Driven two-mode Jaynes–Cummings model: sixth level of a sector

A doublet (σz = ±1, σ₊ = σ₋† = |↑⟩⟨↓|) couples to untruncated oscillators a and b. In units of a's quantum,
H = a†a + 1.25b†b + 2.5σz + 0.6(abσ₊ + a†b†σ₋) + 0.25(σ₊ + σ₋).
Enclose the sixth-lowest eigenvalue E among the states that H connects to |0,0,↓⟩ (no quanta in a, none in b).

Bounds are rounded outwards (lower ones down, upper ones up). Gaps come from the printed numbers.

abσ₊ annihilates |0,0,↓⟩, and σ₊ and a†b†σ₋ alternately generate |0,0,↓⟩, |0,0,↑⟩, |1,1,↓⟩, |1,1,↑⟩, |2,2,↓⟩, …. In this chain d(n) = ⟨n|H|n⟩ and β(n) = ⟨n−1|H|n⟩², counting sites from 0.
|j,j,↓⟩: d(2j) = j + 1.25j − 2.5 = 2.25j − 2.5, β(2j) = 0.36j².
|j,j,↑⟩: d(2j+1) = j + 1.25j + 2.5 = 2.25j + 2.5, β(2j+1) = 0.0625.
Thus d = −2.5, 2.5, −0.25, 4.75, 2, 7, 4.25, 9.25, … and β = 0, 0.0625, 0.36, 0.0625, 1.44, 0.0625, 3.24, 0.0625, ….

For any weight q > 0, a link can lower the energy by at most qψ(n)² + (β/q)ψ(n−1)², by a completed square. So H ≥ diag R, with R(n) = d(n) − q(n) − β(n+1)/q(n+1) and q(0) = 0. For the tail, q(2j) = 0.32j and q(2j+1) = 0.625 give
R(2j) = 2.25j − 2.5 − 0.32j − 0.1 = 1.93j − 2.6,
R(2j+1) = 2.25j + 2.5 − 0.625 − 1.125(j+1) = 1.125j + 0.75.
Beyond site 10, R(n) ≥ R(11) = 6.375 ≥ x = 5.102, so there the pivots of H − x, eliminated inwards by p(n) = d(n) − x − β(n+1)/p(n+1), are at least q(n). From q(11) = 0.625, rounding down:
p(10): 3.648 − 0.0625/0.625 → 3.548
p(9): 6.398 − 9/3.548 → 3.861
p(8): 1.398 − 0.0625/3.861 → 1.381
p(7): 4.148 − 5.76/1.381 → −0.023
p(6): −0.852 + 0.0625/0.023 → 1.865
p(5): 1.898 − 3.24/1.865 → 0.16
p(4): −3.102 − 0.0625/0.16 → −3.493
p(3): −0.352 + 1.44/3.493 → 0.06
p(2): −5.352 − 0.0625/0.06 → −6.394
p(1): −2.602 + 0.36/6.394 → −2.546
p(0): −7.602 + 0.0625/2.546 → −7.578
With five negative pivots, Sylvester's law of inertia allows at most five levels below x, so E ≥ 5.102.

Cutting the chain after site 10 can only raise each level (Ritz). At x = 5.104, rounding up:
p(10): 3.646 → 3.646
p(9): 6.396 − 9/3.646 → 3.928
p(8): 1.396 − 0.0625/3.928 → 1.381
p(7): 4.146 − 5.76/1.381 → −0.024
p(6): −0.854 + 0.0625/0.024 → 1.751
p(5): 1.896 − 3.24/1.751 → 0.046
p(4): −3.104 − 0.0625/0.046 → −4.462
p(3): −0.354 + 1.44/4.462 → −0.031
p(2): −5.354 + 0.0625/0.031 → −3.337
p(1): −2.604 + 0.36/3.337 → −2.496
p(0): −7.604 + 0.0625/2.496 → −7.578
Six are negative, so E < 5.104.

Likewise, with more digits and enough sites to converge, for levels 1 to 7:
level | uncoupled | lower | upper
1 | −2.5 | −2.5129 | −2.5128
2 | −0.25 | −0.3873 | −0.3872
3 | 2 | 1.5406 | 1.5407
4 | 2.5 | 2.6362 | 2.6363
5 | 4.25 | 3.3526 | 3.3527
6 | 4.75 | 5.1030 | 5.1031
7 | 6.5 | 5.2089 | 5.2090
Levels 6 and 7 stay at least 0.105 apart.

Levels 5 to 7 have the mean spacing D ≈ 0.928. Each row is a separate certificate, whose pivots keep more digits than the worked ones.
last site kept | lower (pivots) | upper (chain cut there) | gap/D | time
5 | 3.19 (tail) | 7.02 | 4.1 | 3 ms
6 | 4.12 (tail) | 5.21 | 1.2 | 3 ms
8 | 5.040 | 5.115 | 0.081 | 3 ms
9 | 5.057 | 5.108 | 0.055 | 3 ms
11 | 5.103008 | 5.103063 | 5.9e-5 | 4 ms
13 | 5.103057188 | 5.103057206 | 1.9e-8 | 5 ms
(tail): set by the least R further out.

The uncertified eigenvector's largest weights are 74% on |4,4,↓⟩ and 25% on |3,3,↑⟩, with ⟨a†a⟩ ≈ 3.75, ⟨b†b⟩ ≈ 3.75 and ⟨σz⟩ ≈ −0.495.